Classical spins with compass and single-ion terms on the 1/5-depleted square lattice, with J₁, K₁, J₁′, K₁′ and A

The infinite 1/5-depleted square lattice consists of the integer points (x, y) with x + 2y not divisible by 5, with metric R² = x² + y². Each site has a classical unit vector S in three dimensions, and each pair of class 1 has the energy J₁ S·S′ + K₁(n·S)(n·S′) and each pair of class 1′ has the energy J₁′ S·S′ + K₁′(n·S)(n·S′). For the separation (x, y) from S to S′, n is the shortest integer vector along (x, y, 0). Each site adds A S_z².

class | R² | example | pairs per site
1 | 1 | (1,0) to (2,0) | 1
1′ | 1 | (0,1) to (1,1) | 1/2

Bound the ground-state energy per site, E₀, for (J₁, K₁, J₁′, K₁′, A) = (−5, −2, −3, 2, 2), (6, 3, −2, 1, −1), (−4, 1, −2, 2, 2) and (2, −2, 2, 3, 3).

Decimal bounds are rounded outwards (lower ones down, upper ones up). Gaps come from the printed bounds.

The Luttinger–Tisza method relaxes |S| = 1 on every site to ⟨|S|²⟩ = 1 on average. The energy is then a quadratic form in Fourier modes, so E₀ ≥ min λ(k), where λ is the lowest eigenvalue of Λ = ½ Σ M e^(ik·r), summed over the separations r from one sublattice to another, with M the matrix of a bond S·MS′ (and twice the single-ion matrix at r = 0). Here k·r = ux + vy, and the sublattices are those of (0,1), (0,2), (1,0) and (1,1). The nonzero upper entries are
Λ(1x,2x) = Λ(1z,2z) = Λ(3x,4x) = Λ(3z,4z) = (1/2)J₁ e^(iv)
Λ(1x,3x) = Λ(2x,4x) = (1/2)J₁ e^(−iu) + (1/2)K₁ e^(−iu)
Λ(1x,4x) = (1/2)J₁′ e^(iu) + (1/2)K₁′ e^(iu)
Λ(1y,2y) = Λ(3y,4y) = (1/2)J₁ e^(iv) + (1/2)K₁ e^(iv)
Λ(1y,3y) = Λ(1z,3z) = Λ(2y,4y) = Λ(2z,4z) = (1/2)J₁ e^(−iu)
Λ(1y,4y) = Λ(1z,4z) = (1/2)J₁′ e^(iu)
Λ(1z,1z) = Λ(2z,2z) = Λ(3z,3z) = Λ(4z,4z) = A
Λ(2x,3x) = Λ(2z,3z) = (1/2)J₁′ e^(iv)
Λ(2y,3y) = (1/2)J₁′ e^(iv) + (1/2)K₁′ e^(iv)

Symmetric points of the zone, with some exact eigenvalues, are:
k₁ = (0°, 0°): (2A − J₁′)/2 (×2), (J₁′ + 2A − 2J₁)/2, (2J₁ + J₁′ + 2A)/2, and eight more
k₂ = (36°, 72°): (2A − J₁′)/2, (J₁′ + 2A)/2, and ten more
k₃ = (108°, 36°): (2A − 2J₁ − J₁′)/2, (2J₁ − J₁′ + 2A)/2, (J₁′ + 2A)/2 (×2), and eight more

For (−5, −2, −3, 2, 2), the largest singular value of M is 7 in class 1 and 3 in class 1′, and the single-ion term is at least 0, so term by term E₀ ≥ −7 − (1/2)·3 = −17/2.
In floating point, λ = −7.0208, −6.5828, −5.0208 at the symmetric points. The least found is −7.0208, at k₁. A grid of N steps along each reciprocal period misses at most B(2π/N)²/8, where B sums bounds on Λ's second derivatives in those phases. With B = 39/25, the grids N = 8, 64, 8192 (refined only where needed, in interval arithmetic) each have the least λ = −7.020797, and so prove E₀ ≥ −7.15, −7.0227, −7.0208, in 0.3 s.
Coplanar spins with periods (2,−1), (1,2), pointing along [−736,−677,0] at (1,0), (0,2); [−677,−736,0] at (0,1), (1,1), have energies per site, coupling by coupling, of (−4.982595, −0.996519, −3/2, 0.458318, 0) and E ≤ −7.0207. So −7.0208 ≤ E₀ ≤ −7.0207. Relative to the size of the upper bound, the gaps were 21% (terms) and 0.0014% (Luttinger–Tisza, all from the grid and rounding).

For (6, 3, −2, 1, −1), the largest singular value of M is 9 in class 1 and 2 in class 1′, and the single-ion term is at least −1, so term by term E₀ ≥ −9 − (1/2)·2 − 1 = −11.
Here λ = −8.2542, −7.7874, −6.7542 at the symmetric points. The least found is −8.2542, at k₁. With B = 46/25, the grids N = 8, 64, 8192 each have the least λ = −8.25417, and so prove E₀ ≥ −8.40, −8.2564, −8.2542, in 0.1 s.
Coplanar spins with periods (2,−1), (1,2), pointing along [−719,−695,0] at (1,0), (0,2); [695,719,0] at (0,1), (1,1), have energies (−5.9965, −1.4991, −1, 0.2415, 0) and E ≤ −8.2541. So −8.2542 ≤ E₀ ≤ −8.2541. The gaps were 33% (terms) and 0.0012% (Luttinger–Tisza, all from the grid and rounding).

For (−4, 1, −2, 2, 2), the largest singular value of M is 4 in class 1 and 2 in class 1′, and the single-ion term is at least 0, so term by term E₀ ≥ −4 − (1/2)·2 = −5.
Here λ = −4.0355, −4.0355, −3.0355 at the symmetric points. The least found is −4.0355, at k₁ and k₂. With B = 28/25, the grids N = 8, 64, 8192 each have the least λ = −4.0355, and so prove E₀ ≥ −4.122, −4.0369, −4.0356, in 30 s.
Coplanar spins with periods (2,−1), (1,2), pointing along [−1511,−1310,0] at (1,0), (0,2); [−1310,−1511,0] at (0,1), (1,1), have energies (−3.95959, 0.49495, −1, 0.42911, 0) and E ≤ −4.0355. So −4.0356 ≤ E₀ ≤ −4.0355. The gaps were 24% (terms) and 0.0025% (Luttinger–Tisza, all from the grid and rounding).

For (2, −2, 2, 3, 3), the largest singular value of M is 2 in class 1 and 5 in class 1′, and the single-ion term is at least 0, so term by term E₀ ≥ −2 − (1/2)·5 = −9/2.
Here λ = −3, −2.7656, −3 at the symmetric points. The least found is −3, at k₁ and k₃. With B = 22/25, the grids N = 8, 64, 2048 each have the least λ = −3, and so prove E₀ ≥ −3.068, −3.0011, −3.0001, in 10 s.
Coplanar spins with periods (2,−1), (1,2), pointing along [894,−1789,0] at (1,0); [1789,894,0] at (0,1); [−1789,−894,0] at (1,1); [−894,1789,0] at (0,2), have energies (0, −0.7997316, −1, −1.2002683, 0) and E ≤ −2.9999. So −3.0001 ≤ E₀ ≤ −2.9999. The gaps were 50% (terms) and 0.0067% (Luttinger–Tisza, all from the grid and rounding).